Casimir bounds for a Heisenberg magnet on a sawtooth ring of four triangles

Site i has spin sᵢ and spin vector Sᵢ (ħ = 1). Enclose the lowest eigenvalue E₀ of
  (a) H = 3S₁·S₂ − S₁·S₃ − S₁·S₇ + 3S₁·S₈ + 3S₂·S₃ + 3S₃·S₄ − S₃·S₅ + 3S₄·S₅ + 3S₅·S₆ − S₅·S₇ + 3S₆·S₇ + 3S₇·S₈, with all spins 1/2
  (b) H = S₁·S₂ + S₁·S₃ + S₁·S₇ + S₁·S₈ + S₂·S₃ + S₃·S₄ + S₃·S₅ + S₄·S₅ + S₅·S₆ + S₅·S₇ + S₆·S₇ + S₇·S₈, with spin 1/2 on sites 1, 3, 5 and 7; 5/2 on sites 2, 4, 6 and 8
  (c) H = S₁·S₂ − S₁·S₃ − S₁·S₇ + S₁·S₈ + S₂·S₃ + S₃·S₄ − S₃·S₅ + S₄·S₅ + S₅·S₆ − S₅·S₇ + S₆·S₇ + S₇·S₈, with all spins 1/2

Bounds are rounded outwards (lower ones down, upper ones up). Percentages come from the rounded numbers as printed.

(a) Giving each term its own lowest eigenvalue, E₀ ≥ −19. Larger blocks can do better, and the addition of angular momenta solves some of them.

If the spins of two groups of sites add up to p ≥ q, the scalar product of their spin vectors is at least −q(p + 1). Allowing stars (a site with some of its neighbours), write H as the sum of the left sides in
  −S₁·S₃ ≥ −1/4
  −S₁·S₇ ≥ −1/4
  −S₃·S₅ ≥ −1/4
  −S₅·S₇ ≥ −1/4
  3S₂·(S₁ + S₃) ≥ −3·(1/2)·2 = −3
  3S₄·(S₃ + S₅) ≥ −3
  3S₆·(S₅ + S₇) ≥ −3
  3S₈·(S₁ + S₇) ≥ −3
So E₀ ≥ −13. Allowing fully connected groups gains nothing. Allowing bipartite blocks (two groups with every bond between them) gains nothing.

For an upper bound, take −3a + 4b + 2c − d, where a = (1,2)(3,4)(5,6)(7,8), b = (1,8)(2,3)(4,5)(6,7), c = (1,2)(3,4)(5,8)(6,7), d = (1,4)(2,8)(3,5)(6,7) are products of singlets (↑↓ − ↓↑)/√2. Between two of them, Sᵢ·Sⱼ is −3/4 or 3/4 times the overlap if their bonds link i to j in an odd or even number of steps, and otherwise 0. So
  ⟨a|H|a⟩ = (3/4)(−3 − 3 − 3 − 3) = −9
  ⟨a|b⟩ = −1/8, ⟨a|H|b⟩ = (−3/32)(−3 − 1 − 1 − 3 − 3 − 3 − 1 − 3 − 3 − 1 − 3 − 3) = 21/8
  ⟨a|c⟩ = −1/2, ⟨a|H|c⟩ = (−3/8)(−3 − 3 − 3 − 1 − 3 − 3) = 6
  ⟨a|d⟩ = −1/8, ⟨a|H|d⟩ = (−3/32)(−3 − 1 + 1 + 3 − 3 − 3 + 1 + 3 − 3 − 1 − 3 − 3) = 9/8
  ⟨b|H|b⟩ = (3/4)(−3 − 3 − 3 − 3) = −9
  ⟨b|c⟩ = 1/4, ⟨b|H|c⟩ = (3/16)(−3 − 1 − 3 − 3 − 3 − 1 − 3 − 3) = −15/4
  ⟨b|d⟩ = 1/4, ⟨b|H|d⟩ = (3/16)(3 + 1 − 3 − 3 + 3 + 1 − 3 − 3) = −3/4
  ⟨c|H|c⟩ = (3/4)(−3 − 3 − 3) = −27/4
  ⟨c|d⟩ = 1/4, ⟨c|H|d⟩ = (3/16)(−3 − 1 + 3 − 3 − 3 + 1 + 3 − 3) = −9/8
  ⟨d|H|d⟩ = (3/4)(1 − 3) = −3/2
and ⟨H⟩ = [9·(−9) − 24·(21/8) − 12·6 + 6·(9/8) + 16·(−9) + 16·(−15/4) − 8·(−3/4) + 4·(−27/4) − 4·(−9/8) − 3/2]/[9 − 24·(−1/8) − 12·(−1/2) + 6·(−1/8) + 16 + 16·(1/4) − 8·(1/4) + 4 − 4·(1/4) + 1] = −1725/157 ≤ −10.9872.

Hence −13 ≤ E₀ ≤ −10.9872, a gap of 18% of the trial energy's depth below the spectrum's mean (at 0). Numerically (uncertified) E₀ ≈ −11.7567, so the lower bound has 62% of the slack.

(b) Term by term, E₀ ≥ −17.

Allowing stars, write H as the sum of the left sides in
  S₁·(S₂ + S₃ + S₇ + S₈) ≥ −(1/2)·7 = −7/2
  S₃·(S₂ + S₄) ≥ −(1/2)·6 = −3
  S₅·(S₃ + S₄ + S₆ + S₇) ≥ −7/2
  S₇·(S₆ + S₈) ≥ −3
So E₀ ≥ −13. Allowing fully connected groups gains nothing. Allowing bipartite blocks gains nothing.

For an upper bound, take the state with
  S₂ + S₄ (spin 5) and S₁ + S₃ (spin 1) coupled to spin 4 up, with scalar product −6 and ⟨S₁ᶻ⟩ = ⟨S₃ᶻ⟩ = −2/5, ⟨S₂ᶻ⟩ = ⟨S₄ᶻ⟩ = 12/5
  S₆ + S₈ (spin 5) and S₇ coupled to spin 9/2 up, with scalar product −3 and ⟨S₆ᶻ⟩ = ⟨S₈ᶻ⟩ = 27/11, ⟨S₇ᶻ⟩ = −9/22
  S₅ᶻ = −1/2
In a group of sites at its largest spin p, Sᵢ acts as sᵢ/p times the group's spin, and an inner bond gives sᵢsⱼ. The moments follow from a rule: if spins p and q are coupled to total spin S with Sᶻ = S, the first has the mean z component [S(S+1) + p(p+1) − q(q+1)]/(2S + 2). A bond between separate factors of the state gives ⟨Sᵢᶻ⟩⟨Sⱼᶻ⟩. This gives ⟨H⟩ = −3/2 + 1/4 + (−2/5)·(−9/22) + (−2/5)·(27/11) − 3/2 − 3/2 + (−2/5)·(−1/2) + (12/5)·(−1/2) + (−1/2)·(27/11) + (−1/2)·(−9/22) − 3/2 − 3/2 = −111/11 ≤ −10.0909.

Hence −13 ≤ E₀ ≤ −10.0909, a gap of 29% of the trial energy's depth below the spectrum's mean (at 0). Numerically E₀ ≈ −11.0889, so the lower bound has 66% of the slack.

(c) Term by term, E₀ ≥ −7.

Allowing stars, write H as the sum of the left sides in
  −S₁·S₃ ≥ −1/4
  −S₁·S₇ ≥ −1/4
  −S₃·S₅ ≥ −1/4
  −S₅·S₇ ≥ −1/4
  S₂·(S₁ + S₃) ≥ −(1/2)·2 = −1
  S₄·(S₃ + S₅) ≥ −1
  S₆·(S₅ + S₇) ≥ −1
  S₈·(S₁ + S₇) ≥ −1
So E₀ ≥ −5. Allowing fully connected groups gains nothing. Allowing bipartite blocks gains nothing.

For an upper bound, take −2a + 2b + c + d, where a = (1,2)(3,4)(5,6)(7,8), b = (1,8)(2,3)(4,5)(6,7), c = (1,2)(3,4)(5,8)(6,7), d = (1,4)(2,5)(3,6)(7,8). Between two of them, Sᵢ·Sⱼ is −3/4 or 3/4 times the overlap if their bonds link i to j in an odd or even number of steps, and otherwise 0. So
  ⟨a|H|a⟩ = (3/4)(−1 − 1 − 1 − 1) = −3
  ⟨a|b⟩ = −1/8, ⟨a|H|b⟩ = (−3/32)(−1 − 1 − 1 − 1 − 1 − 1 − 1 − 1 − 1 − 1 − 1 − 1) = 9/8
  ⟨a|c⟩ = −1/2, ⟨a|H|c⟩ = (−3/8)(−1 − 1 − 1 − 1 − 1 − 1) = 9/4
  ⟨a|d⟩ = −1/4, ⟨a|H|d⟩ = (−3/16)(−1 − 1 − 1 − 1 − 1 − 1 − 1 − 1) = 3/2
  ⟨b|H|b⟩ = (3/4)(−1 − 1 − 1 − 1) = −3
  ⟨b|c⟩ = 1/4, ⟨b|H|c⟩ = (3/16)(−1 − 1 − 1 − 1 − 1 − 1 − 1 − 1) = −3/2
  ⟨b|d⟩ = 1/8, ⟨b|H|d⟩ = (3/32)(−1 − 1 − 1 − 1 − 1 − 1 − 1 − 1 − 1 − 1 − 1 − 1) = −9/8
  ⟨c|H|c⟩ = (3/4)(−1 − 1 − 1) = −9/4
  ⟨c|d⟩ = 1/8, ⟨c|H|d⟩ = (3/32)(−1 − 1 − 1 − 1 − 1 − 1 − 1 − 1 − 1 − 1 − 1 − 1) = −9/8
  ⟨d|H|d⟩ = (3/4)(−1) = −3/4
and ⟨H⟩ = [4·(−3) − 8·(9/8) − 4·(9/4) − 4·(3/2) + 4·(−3) + 4·(−3/2) + 4·(−9/8) − 9/4 + 2·(−9/8) − 3/4]/[4 − 8·(−1/8) − 4·(−1/2) − 4·(−1/4) + 4 + 4·(1/4) + 4·(1/8) + 1 + 2·(1/8) + 1] = −85/21 ≤ −4.0476.

Hence −5 ≤ E₀ ≤ −4.0476, a gap of 24% of the trial energy's depth below the spectrum's mean (at 0). Numerically E₀ ≈ −4.4853, so the lower bound has 54% of the slack.